Nucleation of superconductivity at a surface in a stepped magnetic field

The linearized Ginzburg–Landau operator H = −∂²/∂x² + (−i∂/∂y − A(x))² + V(x) acts in the continuum half-plane, with ∂ψ/∂x = ½ψ at x = 0. The field B = A′ is 2 for 0 < x < 1.5, 0.5 for 1.5 < x < 2.5 and 1 for x > 2.5, and A(0) = 0. V is −0.5 for 0 < x < 1.5, and otherwise 0. Enclose E, the bottom of the spectrum.

Bounds are rounded outwards (lower ones down, upper ones up), and the least values of G and the parabolas' minima are rounded down. Gaps come from the printed numbers.

Here A = 2x, ½x + 2.25 and x + 1 in turn. For ψ = e^(iky)f(x), the potential for f is (A − k)² + V, with lowest level E(k).

From above, take f = −9 + 20x − 4x² on 0.5 < x < 4.5, and 0 elsewhere.
x | ∫f² | ∫f′² | ∫Af² | ∫A²f²
0.5 to 1.5 | 848/15 | 448/3 | 416/3 | 36688/105
1.5 to 2.5 | 3248/15 | 64/3 | 10628/15 | 243884/105
2.5 to 4.5 | 4096/15 | 512/3 | 5632/5 | 164352/35
The best k is ⟨A⟩ ≈ 3.61377, with energy 0.6250 + 13.4910 − 13.0593 − 0.0518 (the last from V), so E ≤ 1.005.

At k = 3.5, for any continuous F, expanding ∫(f′ + Ff)² ≥ 0 bounds E(k) by the least of G = F′ − F² + (A − 3.5)² + V.
x | F | G | least
0 to 0.25 | −0.5 − 4.8x | 6.7 − 18.8x − 19.04x² | 0.810
0.25 to 0.5 | −1.43 − 1.08x | 8.6251 − 17.0888x + 2.8336x² | 0.789
0.5 to 0.75 | −2.27 + 0.6x | 7.1971 − 11.276x + 3.64x² | 0.787
0.75 to 1 | −2.78 + 1.28x | 5.3016 − 6.8832x + 2.3616x² | 0.780
1 to 1.25 | −3.06 + 1.56x | 3.9464 − 4.4528x + 1.5664x² | 0.827
1.25 to 1.5 | −3.06 + 1.56x | 3.9464 − 4.4528x + 1.5664x² | 0.781
1.5 to 1.75 | −2.28 + 1.04x | −2.5959 + 3.4924x − 0.8316x² | 0.771
1.75 to 2 | −2 + 0.88x | −1.5575 + 2.27x − 0.5244x² | 0.809
2 to 2.25 | −1.84 + 0.8x | −1.0231 + 1.694x − 0.39x² | 0.804
2.25 to 2.5 | −1.84 + 0.8x | −1.0231 + 1.694x − 0.39x² | 0.774
2.5 to 2.75 | −2.04 + 0.88x | 2.9684 − 1.4096x + 0.2256x² | 0.798
2.75 to 3 | −2.04 + 0.88x | 2.9684 − 1.4096x + 0.2256x² | 0.770
3 to 3.25 | −2.16 + 0.92x | 2.5044 − 1.0256x + 0.1536x² | 0.793
3.25 to 3.5 | −2.16 + 0.92x | 2.5044 − 1.0256x + 0.1536x² | 0.792
above 3.5 | −2.09 + 0.9x | 2.7819 − 1.238x + 0.19x² | 0.776
The boundary term has the right sign, as F(0) = −0.5 ≥ −0.5, so E(3.5) ≥ 0.770, against an uncertified estimate of 0.836.

Outside −2.5 ≤ k ≤ 6, |A − k| ≥ 2.5 for 0 ≤ x ≤ 2.5. Any zero of A − k then has 2.5 magnetic lengths of uniform field on each side. Cut out with Neumann ends, that oscillator starts above 0.98|B|, and the potential is higher everywhere else, so E(k) ≥ 0.98. In between, E(k) − k² is a minimum of functions linear in k, so it's concave and lies above its chords. Fine step potentials bound E(k) at each node:
k | E(k) ≥ | parabola below E back to the last node (rounded) | its minimum
−2.5 | 12.101 | – | –
1 | 1.135 | k² − 1.6331k + 1.7681 | 1.101 at 0.82
2 | 1.055 | k² − 3.0800k + 3.2150 | 0.843 at 1.54
2.6 | 0.978 | k² − 4.7283k + 6.5117 | 0.922 at 2.36
3 | 0.884 | k² − 5.8350k + 9.3890 | 0.877 at 2.92
3.3 | 0.841 | k² − 6.4433k + 11.2140 | 0.834 at 3.22
3.41 | 0.836 | k² − 6.7555k + 12.2440 | 0.834 at 3.38
3.5 | 0.835 | k² − 6.9211k + 12.8089 | 0.833 at 3.461
3.57 | 0.837 | k² − 7.0414k + 13.2300 | 0.834 at 3.521
3.7 | 0.846 | k² − 7.20077k + 13.79885 | 0.836 at 3.60
4 | 0.885 | k² − 7.5700k + 15.1650 | 0.838 at 3.79
4.4 | 0.945 | k² − 8.2500k + 17.8850 | 0.869 at 4.13
5 | 0.990 | k² − 9.3250k + 22.6150 | 0.876 at 4.66
5.5 | 0.998 | k² − 10.4840k + 28.4100 | 0.931 at 5.24
6 | 0.999 | k² − 11.4980k + 33.9870 | 0.935 at 5.75
The weakest stretch, 3.41 to 3.5, gives E ≥ 0.833.

Finite elements at k = 3.464 give E ≤ 0.83543. Adding nodes where the bound is weakest, with each E(k) bounded to five places:
nodes | weakest k | lower | gap/max abs(B) | seconds
2 | 2.40 | −12 | 6.4 | 0.5
4 | 4.97 | −0.06 | 0.45 | 0.8
7 | 3.50 | 0.63 | 0.10 | 1
11 | 3.30 | 0.795 | 0.020 | 2
16 | 3.44 | 0.83501 | 2.1e-4 | 3
21 | 3.45 | 0.83530 | 6.5e-5 | 4
With 21 nodes, the parabolas stay above the unrounded upper bound outside [3, 3.3] and [3.44, 3.5], so any minimizing k lies there.

At k = 3.464, ⟨x⟩ ≈ 2.33, ⟨(A − k)²⟩ ≈ 0.400 and E″ ≈ 0.45, and the regions hold 0.1239, 0.4736 and 0.4025 of the state (uncertified). The band dips at least 0.164 below the bulk Landau level 1.